Does a stack of three dielectric layers reflect at every angle up to 60°?

An infinite stack of period 1 has thicknesses d = 0.6, 0.2 and 0.2 and permittivities ε = 12.5, 5 and 16. Let ν be the period over the vacuum wavelength, and λ = (2πν)². Light that has angle θ in vacuum obeys −(p u′)′ = λ w u, with p = 1 and w = ε − sin²θ for TE waves, or p = 1/ε and w = 1 − sin²θ/ε for TM waves. The first gap runs from ν₁ to ν₂. Is any frequency in it for both polarizations and all θ ≤ 60°?

Bounds are rounded outwards (lower ones down, upper ones up). Percentages come from the printed numbers.

As θ grows w falls, so by min–max every edge rises, and only ν₂ at 0° and ν₁ at 60° matter. At 0° the two polarizations have the same bands, so start there with TE. The edges are the two lowest antiperiodic eigenvalues λⱼ = 1/xⱼ, and by Hadamard's theorem the period's transfer matrix has (2 + tr T)/4 = Π(1 − λxⱼ). A layer with r = d/p, m = wd and φ² = λrm multiplies (u, pu′) by [[cos φ, r sin φ/φ], [−λm sin φ/φ, cos φ]]. The running product T is a power series with exact rational coefficients, shown here cut short and rounded:

through layer | r | m | T₁₁ | T₁₂ | T₂₁ | T₂₂
1 | 0.6 | 7.5 | 1 − 2.25λ + 0.84375λ² | 0.6 − 0.45λ | −7.5λ + 5.625λ² | 1 − 2.25λ + 0.84375λ²
2 | 0.2 | 1 | 1 − 3.85λ + 2.2454λ² | 0.8 − 0.96667λ | −8.5λ + 8.6583λ² | 1 − 2.95λ + 1.5404λ²
3 | 0.2 | 3.2 | 1 − 5.87λ + 5.4075λ² | 1 − 1.834λ | −11.7λ + 24.040λ² | 1 − 5.83λ + 5.8679λ²

The full, unrounded product has
(2 + tr T)/4 ≈ 1 − 2.925 λ + 2.81884 λ² − 1.07645 λ³ + 0.219187 λ⁴ − 0.0277058 λ⁵ + …

The xⱼ are the Green's operator's eigenvalues, all positive, and Newton's identities give its traces sₙ = Σ xⱼⁿ:
s₁ = Σr Σm/4 = 1×11.7/4 = 2.925
s₂ ≈ 2.925 s₁ − 2.81884 × 2 ≈ 2.91795
s₃ ≈ 2.925 s₂ − 2.81884 s₁ + 1.07645 × 3 ≈ 3.51925
s₄ ≈ 2.925 s₃ − 2.81884 s₂ + 1.07645 s₁ − 0.219187 × 4 ≈ 4.34044
s₅ ≈ 2.925 s₄ − 2.81884 s₃ + 1.07645 s₂ − 0.219187 s₁ + 0.0277058 × 5 ≈ 5.41402

Since x₁ ≤ s₁, ν₁ ≥ 0.0930 (Lyapunov, Krein). The ratio sₙ/sₙ₋₁ bounds x₁ from below, being a weighted mean of the xⱼ. Likewise the roots of (s₃ − xs₂)(s₅ − xs₄) = (s₄ − xs₃)² are Ritz values, and bound x₁ and x₂ from below. From these s₂ to s₅, x² − 1.8665x + 0.76364 ≈ 0, so x₁ ≥ 1.2608 and x₂ ≥ 0.605. Each leaves less of s₅ for the other: x₁⁵ + x₂⁵ ≤ s₅, with x₂ ≤ x₁, gives x₁ ≤ 1.3977 and x₂ ≤ 1.18. The exact traces confirm all four. Without rounding, in terms of ν = 1/(2π√x), and ending at other traces, against a true gap of about 0.016277 (uncertified, from the roots of 2 + tr T):

last trace | ν₁ | ν₂ | share of the gap proved
1 | ≥ 0.0930 | ≥ 0.131 | none
2 | [0.121, 0.160] | ≥ 0.144 | none
3 | [0.129, 0.145] | ≥ 0.144 | none
4 | [0.132, 0.144] | [0.145, 0.447] | 6.14%
5 | [0.1346, 0.1418] | [0.146, 0.205] | 25.8%
6 | [0.1372, 0.1395] | [0.1507, 0.1603] | 68.8%
7 | [0.13817, 0.13845] | [0.1538, 0.1553] | 94.3%
8 | [0.138284, 0.138313] | [0.15447, 0.15466] | 99.3%
9 | [0.1382957, 0.1382986] | [0.154561, 0.154585] | 99.9%

For TM at 60°:

through layer | r | m | T₁₁ | T₁₂ | T₂₁ | T₂₂
1 | 7.5 | 0.564 | 1 − 2.115λ + 0.74554λ² | 7.5 − 5.2875λ | −0.564λ + 0.39762λ² | 1 − 2.115λ + 0.74554λ²
2 | 1 | 0.17 | 1 − 2.764λ + 1.3401λ² | 8.5 − 8.0683λ | −0.734λ + 0.80993λ² | 1 − 3.475λ + 1.8615λ²
3 | 3.2 | 0.190625 | 1 − 5.4178λ + 5.0292λ² | 11.7 − 22.106λ | −0.924625λ + 1.5801λ² | 1 − 5.4003λ + 4.6397λ²

The full, unrounded product has
(2 + tr T)/4 ≈ 1 − 2.704528 λ + 2.417214 λ² − 0.8578506 λ³ + 0.1624862 λ⁴ − 0.01911316 λ⁵ + …

s₁ = Σr Σm/4 = 11.7×0.924625/4 = 2.704528125
s₂ ≈ 2.704528 s₁ − 2.417214 × 2 ≈ 2.480044
s₃ ≈ 2.704528 s₂ − 2.417214 s₁ + 0.8578506 × 3 ≈ 2.743477
s₄ ≈ 2.704528 s₃ − 2.417214 s₂ + 0.8578506 s₁ − 0.1624862 × 4 ≈ 3.095150
s₅ ≈ 2.704528 s₄ − 2.417214 s₃ + 0.8578506 s₂ − 0.1624862 s₁ + 0.01911316 × 5 ≈ 3.522973

From these s₂ to s₅, x² − 1.64381x + 0.570401 ≈ 0, so x₁ ≥ 1.1461 and x₂ ≥ 0.497. Then x₁ ≤ 1.2842 and x₂ ≤ 1.10. The exact traces confirm all four. Without rounding, in terms of ν = 1/(2π√x), and ending at other traces, against a true gap of about 0.014376:

last trace | ν₁ | ν₂ | share of the gap proved
1 | ≥ 0.0967 | ≥ 0.136 | none
2 | [0.126, 0.167] | ≥ 0.150 | none
3 | [0.134, 0.152] | ≥ 0.150 | none
4 | [0.138, 0.150] | [0.151, 0.494] | 6.96%
5 | [0.1404, 0.1487] | [0.152, 0.226] | 23.0%
6 | [0.1434, 0.1466] | [0.155, 0.168] | 58.4%
7 | [0.14480, 0.14524] | [0.1584, 0.1603] | 91.5%
8 | [0.144985, 0.145031] | [0.15925, 0.15949] | 98.9%
9 | [0.1450040, 0.1450088] | [0.159366, 0.159396] | 99.9%

So ν₁ at 60° lies in [0.1450040, 0.1450088] for TM, and nine traces likewise put it in [0.14243, 0.14244] for TE, against [0.154561, 0.154585] for ν₂ at 0°. Hence 0.1450088 < ν < 0.154561 is in the gap throughout, which is 59% of the gap proved at 0°.